Intermediate Hamiltonians for a hollow exponential well in two dimensions

In the continuum in two dimensions, H = −∇² + V(r) (ħ = 1, mass ½), with V(r) = −2r e^(−r). Bound the lowest level E with |m| = 1, by splitting off a solvable Coulomb Hamiltonian H₀ and projecting the rest on N functions. Errors, in brackets, are relative to the binding energy.

Bounds are rounded outwards (lower ones down, upper ones up), and the Sturmians' κ and Z in the safe direction. Errors come from the printed numbers.

Write H = H₀ + W with W > 0. By Cauchy–Schwarz, W ≥ Σ|i⟩(B⁻¹)ᵢⱼ⟨j| for any N functions, where Bᵢⱼ = ⟨i|1/W|j⟩. Bazley takes H₀'s lowest eigenstates, so the levels are bounded below by those of an N×N matrix, but capped at the first level of H₀ that is left out. Ritz's upper bound uses ⟨i|W|j⟩ in place of B⁻¹. Integrals and eigenvalues are enclosed in interval arithmetic, and errors are measured from the middle of a validated node count's interval. The tables give that matrix's lowest eigenvalue, the cap, and the resulting bounds.

For |m| = 1, −0.01704 < E < −0.01703. The base potential −1.16/r leaves W = 1.16/r − 2r e^(−r). H₀'s levels begin −841/5625, −0.053824 and −841/30625, and its first two reduced radial functions are r^(3/2) e^(−29r/75) and (1 − 58r/375)r^(3/2) e^(−29r/125). In the first, ⟨1/W⟩ ≈ 9.10673, whose inverse 0.109809 replaces ⟨W⟩ ≈ 0.135865. For N = 2, with normalized functions, B ≈ [[9.10673, 0.183332], [0.183332, 14.1621]] and B⁻¹ ≈ [[0.109838, −0.00142187], [−0.00142187, 0.0706294]].
N | matrix's lowest | cap | lower | Ritz
1 | −0.03970 | −0.053824 | −0.0539 (216%) | −0.0136 (20%)
2 | −0.03971 | −841/30625 | −0.0398 (134%) | −0.0144 (15%)
3 | −0.03970 | −841/50625 | −0.0397 (133%) | −0.0144 (15%)
4 | −0.03968 | −841/75625 | −0.0397 (133%) | −0.0144 (15%)
6 | −0.03967 | −0.00598044 | −0.0397 (133%) | −0.0144 (15%)
The cap sets the lower bound on E at N = 1.

The deeper base −1.4/r, tuned for N = 6, has the levels −49/225, −0.0784 and −0.04. In its lowest state, ⟨1/W⟩ ≈ 5.30188, whose inverse 0.188612 replaces ⟨W⟩ ≈ 0.210804. For N = 2, with normalized functions, B ≈ [[5.30188, −0.405157], [−0.405157, 9.50379]] and B⁻¹ ≈ [[0.189229, 0.00806703], [0.00806703, 0.105565]].
N | matrix's lowest | cap | lower | Ritz
1 | −0.02917 | −0.0784 | −0.0784 (360%) | −0.0069 (59%)
2 | −0.02969 | −0.04 | −0.0400 (135%) | −0.0132 (23%)
3 | −0.02969 | −49/2025 | −0.0297 (74%) | −0.0132 (23%)
4 | −0.02969 | −49/3025 | −0.0297 (74%) | −0.0132 (23%)
6 | −0.02969 | −49/5625 | −0.0297 (74%) | −0.0132 (23%)
The cap sets the lower bound on E at N = 1 and 2.

Bound Coulomb states are not complete, but the Sturmians Sₙ, which are r^(3/2) e^(−κr) times Laguerre polynomials orthonormal in the weight 1/r, are. With a base −Z/r, they make H₀ + κ² diagonal, with entries 2κ(n + 1.5) − Z for n = 0, 1, …. Projecting W on Sₙ/r then proves E ≥ −κ² if that diagonal plus B⁻¹ is positive, and no omitted entry is negative. Any Z ≥ 1.1 keeps W positive, and Z is taken about as large as the omitted entries allow. The Ritz column uses its own κ, at which −κ² is its result. For N = 1, κ = 0.237 and Z = 1.17 give the entries −0.459 and 0.015, and B⁻¹ ≈ 0.459522 lifts the first to 0.00052. For N = 2, κ = 0.192 and Z = 1.31 give the entries −0.734, −0.35 and 0.034. Then B ≈ [[1.209362, 0.4823442], [0.4823442, 1.321359]], and the sum [[0.233784, −0.353276], [−0.353276, 0.535755]] has determinant 0.00045.
N | κ | Z | lower | Sturmian Ritz | time
1 | 0.237 | 1.17 | −0.0562 (230%) | none found | 90 ms
2 | 0.192 | 1.31 | −0.0369 (117%) | none found | 0.2 s
3 | 0.166 | 1.49 | −0.0276 (62%) | none found | 0.3 s
4 | 0.154 | 1.68 | −0.0238 (40%) | none found | 0.4 s
6 | 0.143 | 2.13 | −0.0205 (20%) | none found | 0.6 s
From below, three Sturmians beat the best result with six bound states.